Density-matrix bounds for HCCNH as C1–N–H1 bends, (7e, 6o)

The model geometry is planar Cs, with these bond lengths in Å: C1–N 1.26; C1–C2 1.26; N–H1 1.06; C2–H2 1.07. Angles: N–C1–C2 180°, C1–C2–H2 180°, H1–N–C1 115°. From there the angle C1–N–H1 is set to θ = 90°, 105°, 120°, 135°, 150°, 165° and 180°, the two arms turning rigidly in the molecular plane. At each point H is the Coulomb Hamiltonian of 7 electrons in the 6 natural orbitals of a ²A″ CASSCF/def2-SVP solution, with 7 inner orbitals (7 a′) kept full. This finite model is defined by its integrals in double precision, and its lower bounds say nothing about the continuum.

Orbitals at 120° (Cs labels; main atomic weights):
1 (a′): in-plane π(C1–N); N 2p 70%, C1 2p 15%
2 (a′): in-plane π(C1–C2); C2 2p 59%, C1 2p 32%
3 (a″): π(C1–N, C1–C2); C1 2p 48%, N 2p 33%
4 (a″): nonbonding π; C2 2p 50%, N 2p 48%
5 (a′): in-plane π*(C1–C2); C1 2p 51%, C2 2p 40%
6 (a″): π*(C1–N, C1–C2); C1 2p 49%, C2 2p 30%

E(θ) is H's lowest doublet eigenvalue, in millihartree (mEh) from −131.113 hartree. The correlation energy will mean its depth below Φ, the high-spin determinant of these orbitals with most weight in that state. How do the lower bounds hold up along this path, and what do they prove about its shape?

Energy bounds are rounded outwards (lower ones down, upper ones up). The gaps and percentages that follow come from the printed numbers.

⟨H⟩ is linear in the one- and two-electron density matrices (the moments), so its minimum under conditions that every state obeys is a lower bound, here certified in interval arithmetic. The minimizing moments are called the optimum. With annihilators a, occupations n = a†a and their total N, ⟨B†B⟩ ≥ 0 for any linear combination B of monomials aa (D), a†a† (Q) or a†a (G). For aaa (T1) or a†aa (T2), the three-electron terms cancel in ⟨B†B + BB†⟩ ≥ 0. With S_z = S = 1/2, the sum rules are ⟨X(N↑ − 4)⟩ = ⟨X(N↓ − 3)⟩ = ⟨XS₊⟩ = 0 for X = 1 or a†a.

Full CI gives the trial state Ψ (²A″), which is numerically exact, so the gaps below are the lower bounds' own slack.
θ | natural occupations | weight of Φ | correlation energy | E ≤
90° | 1.99 1.94 1.93 1.00 0.07 0.07 | 0.91 | 84.9 | −74.514
105° | 1.99 1.94 1.93 1.00 0.07 0.07 | 0.91 | 86.3 | −87.522
120° | 1.99 1.94 1.93 1.01 0.07 0.07 | 0.91 | 87.5 | −87.911
135° | 1.98 1.94 1.93 1.01 0.07 0.07 | 0.91 | 88.4 | −80.035
150° | 1.98 1.95 1.93 1.01 0.07 0.07 | 0.91 | 88.8 | −68.773
165° | 1.98 1.95 1.93 1.01 0.07 0.06 | 0.91 | 88.7 | −59.117
180° | 1.98 1.95 1.93 1.01 0.07 0.06 | 0.91 | 88.5 | −55.304

Lower bounds, with each gap as a share of the correlation energy:
θ | DQ | DQG | DQG+T1 | DQG+T1+T2
90° | −285 (248%) | −80.75 (7.3%) | −77.34 (3.3%) | −74.926 (0.49%)
105° | −310 (258%) | −94.17 (7.7%) | −90.57 (3.5%) | −87.968 (0.52%)
120° | −325 (271%) | −95.29 (8.4%) | −91.38 (4.0%) | −88.387 (0.54%)
135° | −331 (284%) | −88.59 (9.7%) | −84.12 (4.6%) | −80.537 (0.57%)
150° | −332 (296%) | −79.16 (12%) | −73.70 (5.5%) | −69.312 (0.61%)
165° | −329 (304%) | −72.07 (15%) | −65.22 (6.9%) | −59.741 (0.70%)
180° | −328 (308%) | −69.69 (16%) | −62.26 (7.9%) | −56.060 (0.85%)
mean seconds | 0.2 | 0.4 | 0.9 | 4.6

Next is the DQG optimum, uncertified. An eigenvalue is the least value of a condition's mean square over B with coefficients of norm 1 (– if above −10⁻⁵). At 150°, 165° and 180° another doublet is so close that the optimum may resemble a mixture of states.
θ | DQG gap | largest difference from Ψ's occupations | T1 eigenvalue | T2 eigenvalue | gap closed by T1
90° | 6.236 | 0.018 | −0.0086 | −0.013 | 55%
105° | 6.648 | 0.021 | −0.0090 | −0.014 | 54%
120° | 7.379 | 0.029 | −0.010 | −0.016 | 53%
135° | 8.555 | 0.056 | −0.013 | −0.017 | 52%
150° | 10.387 | 0.15 | −0.016 | −0.020 | 53%
165° | 12.953 | 0.33 | −0.018 | −0.020 | 53%
180° | 14.386 | 0.41 | −0.019 | −0.020 | 52%

At 120°, Ψ has the leading weights |222100⟩ 0.911, |221101⟩ 0.029, |202120⟩ 0.017 (digits are occupations of that point's natural orbitals, in order). The DQG optimum violates T1, for example on orbitals 1 [in-plane π(C1–N)], 2 [in-plane π(C1–C2)] and 5 [in-plane π*(C1–C2)]. For B = a₅↓a₂↓a₁↓ (braces are anticommutators), {B†, B} = n₁↓n₂↓n₅↓ + (1−n₁↓)(1−n₂↓)(1−n₅↓) = 1 − n₁↓ − n₂↓ − n₅↓ + n₁↓n₂↓ + n₁↓n₅↓ + n₂↓n₅↓ has the mean 0.001 in Ψ, but −0.010 in that optimum. Alone, this inequality gives E ≥ −94.76, closing 7.2% of the gap.

That optimum also violates T2, for example on orbitals 1 [in-plane π(C1–N)], 2 [in-plane π(C1–C2)] and 5 [in-plane π*(C1–C2)]. Take B₁ = a†₅↑a₂↓a₁↓ and B₂ = a†₂↑a₅↓a₁↓.
rounded mean of | Ψ | DQG
{B₁†, B₁} = n₁↓n₂↓(1−n₅↑) + (1−n₁↓)(1−n₂↓)n₅↑ = n₅↑ + n₁↓n₂↓ − n₁↓n₅↑ − n₂↓n₅↑ | 0.9501 | 0.9281
{B₂†, B₂} = n₁↓(1−n₂↑)n₅↓ + (1−n₁↓)n₂↑(1−n₅↓) | 0.0201 | 0.0194
{B₁†, B₂} = −[n₁↓ + (1−n₁↓)]a†₂↑a†₂↓a₅↓a₅↑ = −a†₂↑a†₂↓a₅↓a₅↑ | 0.1327 | 0.1483
In the last column the cross term's size exceeds the Cauchy–Schwarz limit √(0.9281×0.0194) = 0.1342. For B = B₁ − 5B₂, ⟨B†B + BB†⟩ = 0.9281 + 25×0.0194 − 10×0.1483 = −0.0699, against 0.1256 in Ψ. Alone, this 2×2 block gives E ≥ −95.26, closing 0.4% of the gap.

At 180°, where the DQG gap is largest in mEh, Ψ has the leading weights |222100⟩ 0.915, |221101⟩ 0.023, |202120⟩ 0.012. The DQG optimum violates T1, for example on orbitals 1 [π(C1–N)], 2 [mixed π] and 5 [π*(C1–N, C1–C2)]. For B = a₅↓a₂↓a₁↓, {B†, B} = n₁↓n₂↓n₅↓ + (1−n₁↓)(1−n₂↓)(1−n₅↓) = 1 − n₁↓ − n₂↓ − n₅↓ + n₁↓n₂↓ + n₁↓n₅↓ + n₂↓n₅↓ has the rounded mean 0.000 in Ψ, but −0.018 in that optimum. Alone, this inequality gives E ≥ −68.14, closing 11% of the gap.

That optimum also violates T2, for example on orbitals 2, 4 [mixed π] and 5 [π*(C1–N, C1–C2)]. For B = a†₄↓a₅↑a₂↑, {B†, B} = n₂↑(1−n₄↓)n₅↑ + (1−n₂↑)n₄↓(1−n₅↑) = n₄↓ − n₂↑n₄↓ + n₂↑n₅↑ − n₄↓n₅↑ has the mean 0.008 in Ψ, but −0.008 in that optimum. Alone, this inequality gives E ≥ −69.58, closing 0.8% of the gap.

One point's lower bound and another's upper bound enclose E(180°) − E(120°), which the trial energies put at 32.607.
conditions | at least | at most | width over that
DQG | −69.69 − (−87.911) = 18.221 | −55.304 − (−95.29) = 39.986 | 67%
DQG+T1 | −62.26 − (−87.911) = 25.651 | −55.304 − (−91.38) = 36.076 | 32%
DQG+T1+T2 | −56.060 − (−87.911) = 31.851 | −55.304 − (−88.387) = 33.083 | 3.8%
Even the last rung cannot show that 120° is lower than 105°.